The transverse-field Ising model on a polyhedron of 10 triangles and 5 quadrilaterals, at Γ = 1

With Pauli matrices on 12 sites, H = C − Γ Σ Xᵢ and C = Σ J ZᵢZⱼ over 25 bonds:
J = −1 on the path 1–2–…–12, 1–6, 1–8, 2–4, 2–8, 2–9, 3–6, 4–9, 4–10, 5–10, 6–12, 7–11, 8–11, 9–11, 10–12
Bound the lowest energy E₀.

Bounds are rounded outwards (lower ones down, upper ones up), and the values g(b) are rounded down before they are summed. Errors come from the printed bounds.

C is least, −25, in 2 configurations, such as all up. So −25 − 12×1 = −37 ≤ E₀ ≤ −25. Give each site half of its bonds' energy, of size at most ½Σ|J|. Xᵢ anticommutes with that, so E₀ ≥ −5×√(1² + 1.5²) − 7×√(1² + 2.5²) ≥ −27.862.

No off-diagonal element is positive, so E₀ ≥ min Hψ/ψ over configurations, for any ψ > 0 (Barta). Take ψ = r^(C/2) with r = 0.662. If flipping site i raises C by 2bᵢ, then Hψ/ψ = Σ g(bᵢ) with g(b) = −b/2 − 0.662ᵇ, which is at least −2.628 at b = 5, −1.791 at 3, −1.162 at 1, −1.011 at −1, −1.947 at −3, −5.366 at −5. The worst configuration at each value of C:
C | configurations | down spins of the worst | Hψ/ψ
−25 | 2 | {} | 7g(5) + 5g(3) ≥ −27.351
−19 | 10 | {1} | 4g(5) + 7g(3) + g(−3) ≥ −24.996
−15 | 14 | {6} | 6g(5) + 5g(1) + g(−5) ≥ −26.944
−13 | 50 | {1,3} | 3g(5) + 5g(3) + 2g(1) + 2g(−3) ≥ −23.057
−11 | 40 | {1,3,6} | 3g(5) + 2g(3) + 4g(1) + 3g(−1) ≥ −19.147
−9 | 130 | {1,4} | g(5) + 6g(3) + 3g(1) + g(−3) + g(−5) ≥ −24.173
−7 | 270 | {1,3,5} | 2g(5) + 4g(3) + 2g(1) + g(−1) + 3g(−3) ≥ −21.596
−5 | 314 | {2,6} | 2g(5) + 3g(3) + 3g(1) + 2g(−1) + 2g(−5) ≥ −26.869
−3 | 460 | {1,3,9} | 5g(3) + 3g(1) + g(−1) + 2g(−3) + g(−5) ≥ −22.712
−1 | 630 | {1,3,5,7} | g(5) + 3g(3) + 3g(1) + 5g(−3) ≥ −21.222
1 | 650 | {2,7,10} | g(3) + 8g(1) + g(−3) + 2g(−5) ≥ −23.766
3 | 630 | {1,3,5,9} | 3g(3) + 2g(1) + 3g(−1) + 3g(−3) + g(−5) ≥ −21.937
5 | 504 | {4,6,8} | 2g(3) + 3g(1) + 4g(−1) + 3g(−5) ≥ −27.21
7 | 260 | {2,6,7,10} | 4g(1) + 5g(−1) + g(−3) + 2g(−5) ≥ −22.382
9 | 90 | {1,3,5,7,9} | g(3) + 2g(1) + 3g(−1) + 5g(−3) + g(−5) ≥ −22.249
11 | 30 | {2,6,8,10} | 2g(1) + 5g(−1) + 3g(−3) + 2g(−5) ≥ −23.952
13 | 10 | {2,4,6,8,10} | g(1) + 4g(−1) + 6g(−3) + g(−5) ≥ −22.254
15 | 2 | {2,4,6,8,10,11} | 5g(−1) + 5g(−3) + 2g(−5) ≥ −25.522
So Barta's bound is E₀ ≥ −27.351.

The eigenvector certifies −26.53103 ≤ E₀ ≤ −26.53102. It has mean X ≈ 0.25, and weight ≈ 0.81 on the 2 minima of C. Optimized Barta and Rayleigh bounds, with sizes counted after symmetry, and errors from that upper end relative to the 1.53102 that it gains below −25:
  log ψ ∝ C (1 parameter): −27.332 (52%) and −26.289 (16%)
  a weight per bond (4 parameters): −27.120 (38%) and −26.322 (14%)
  + ZᵢZⱼ at distance 2 (10 parameters): −26.656 (8.2%) and −26.478 (3.5%)
  + all ZᵢZⱼ (12 parameters): −26.630 (6.5%) and −26.484 (3.1%)
  + any function of each bᵢ (22 parameters, 0.1 s): −26.5367 (0.37%) and −26.5289 (0.14%)
Minimizing ⟨H⟩ subject only to ⟨O†O⟩ ≥ 0 needs no enumeration. It gives −26.710 (12%; 40 moments) with O spanned by 1 and single Paulis, −26.710 (12%; 94 moments) with bond ZZ too and −26.5356 (0.30%; 661 moments, 0.7 s) with all bond strings.

The two simple lower bounds at other fields, each retuned:
Γ | anticommutation ≥ | r | Barta ≥ | E₀ ≤
0.25 | −25.20 | 0.49 | −25.20 | −25.09
3 | −44.11 | 0.8394 | −42.64 | −39.27
10 | −122.72 | 0.9497 | −121.91 | −120.67